Do 2sσ and 3dσ cross in NB¹¹⁺?

An electron in ℝ³ has H = −½Δ − 7/r_A − 5/r_B in atomic units, with A and B fixed R apart. In ξ = (r_A+r_B)/R and η = (r_B−r_A)/R, the level 2sσ has axial angular momentum m = 0, one node in ξ and no node in η, and 3dσ has m = 0, no node in ξ and 2 nodes in η (the names are those of the united atom). Are their energies E(R) ever equal?

Bounds are rounded outwards (lower ones down, upper ones up). The column "apart by at least" and the percentage come from the printed bounds.

2sσ starts from charge 12's 2s as −18 + 420R². At large R, 2sσ becomes A's n = 2 parabolic state with n₁ = 1, n₂ = 0, at −49/8. There it is about −49/8 − 5/R + 15/(7R²).
3dσ starts from charge 12's 3d as −8 − (32/9)R². 1sσ, 2pσ and 3dσ never cross, so at large R they end at −49/2 (n = 1 on A), −25/2 (n = 1 on B) and −49/8 (n = 2 on A), 3dσ with parabolic numbers n₁ = 0, n₂ = 1. There it is about −49/8 − 5/R − 15/(7R²).
These series put 2sσ lower at small R and 3dσ lower at large R.

With E = −2p²/R², 2r_Ar_B(H−E) is the sum of X = −∂(ξ²−1)∂ + p²(ξ²−1) − 12Rξ on ξ > 1 and Y = −∂(1−η²)∂ + p²(1−η²) − 2Rη on |η| < 1. 2sσ pairs X's second eigenvalue α with Y's lowest β, and 3dσ the lowest with the third. As α + β grows with p and vanishes at the level, a level is above a trial energy exactly when its α + β > 0 there. On Laguerre and Legendre series, X and Y are diagonal plus a sum of squares. Dropping the squares beyond a cut gives exact floors under α and β, and zeroing the coefficients beyond it gives ceilings.
At R = 0.6 and p = 1.4, 2sσ has α ≤ −1.16 and β ≤ 0.93, so α + β ≤ −0.23; 3dσ has α ≥ −6.5 and β ≥ 6.9, so α + β ≥ 0.4. So 2sσ < −2(1.4/0.6)² < 3dσ.
At R = 1 and p = 2.3, 2sσ has α ≥ −0.9 and β ≥ 1.9, so α + β ≥ 1; 3dσ has α ≤ −9.3 and β ≤ 8.9, so α + β ≤ −0.4. So 3dσ < −2(2.3/1)² < 2sσ.
Hence they cross between 0.6 and 1. At 1, cuts at N Laguerre and L Legendre terms give:
N | L | 3dσ | 2sσ | apart by at least | time
3 | 4 | [−14.1, −11.0] | [−9.9, −9.6] | 1.1 | 20 ms
3 | 6 | [−11.34, −11.30] | [−9.67, −9.66] | 1.63 | 10 ms

Bisecting [0.6, 1], with cuts that enclose each level to 1/30 of their difference before rounding:
R | 2sσ | 3dσ | lower | N, L (each the larger of the two levels')
0.8 | [−10.30, −10.29] | [−10.90, −10.88] | 3dσ | 3, 6
0.7 | [−10.71, −10.69] | [−10.44, −10.43] | 2sσ | 3, 6
0.75 | [−10.49, −10.48] | [−10.69, −10.68] | 3dσ | 3, 7
0.72 | [−10.613, −10.610] | [−10.536, −10.535] | 2sσ | 4, 7
0.74 | [−10.53, −10.52] | [−10.64, −10.63] | 3dσ | 4, 7
0.73 | [−10.569, −10.567] | [−10.586, −10.585] | 3dσ | 4, 7
0.725 | [−10.590, −10.589] | [−10.561, −10.560] | 2sσ | 4, 7
0.728 | [−10.5765, −10.5763] | [−10.5753, −10.5752] | 2sσ | 5, 8
A crossing lies in [0.728, 0.73], a range of 0.27%. The product RE falls as R grows, by the virial theorem, so the energy there is between 0.73×(−10.568)/0.728 ≥ −10.598 and 0.728×(−10.576)/0.73 ≤ −10.547, using long cuts for 2sσ's floor at 0.73 and its ceiling at 0.728.

There, uncertified, 2sσ has kinetic energy 7.50, ⟨ξ⟩ = 1.85 and ⟨η⟩ = 0.57 in its eigenfunctions of X and Y, and 3dσ has 14.18, 1.50 and −0.03, so the slopes differ by 6.68/0.728 ≈ 9.2. Both have m = 0, yet the non-crossing rule fails, because α is a further conserved quantity: about −1.23 for 2sσ and −7.44 for 3dσ.

Since RE falls, on a stretch [x, y] the difference 2sσ − 3dσ is at least (y × 2sσ's floor at y − x × 3dσ's ceiling at x)/y:
on [1.64, 2], (1.64×10.2 − 2×8.2)/2 ≥ 0.164;
on [1.29, 1.64], (1.29×11 − 1.64×8.6)/1.64 ≥ 0.0524;
on [1.05, 1.29], (1.05×11.3 − 1.29×9.1)/1.29 ≥ 0.0976;
on [1, 1.05], (1×11.3 − 1.05×9.6)/1.05 ≥ 1.16.
That excludes a crossing from 1 to 2.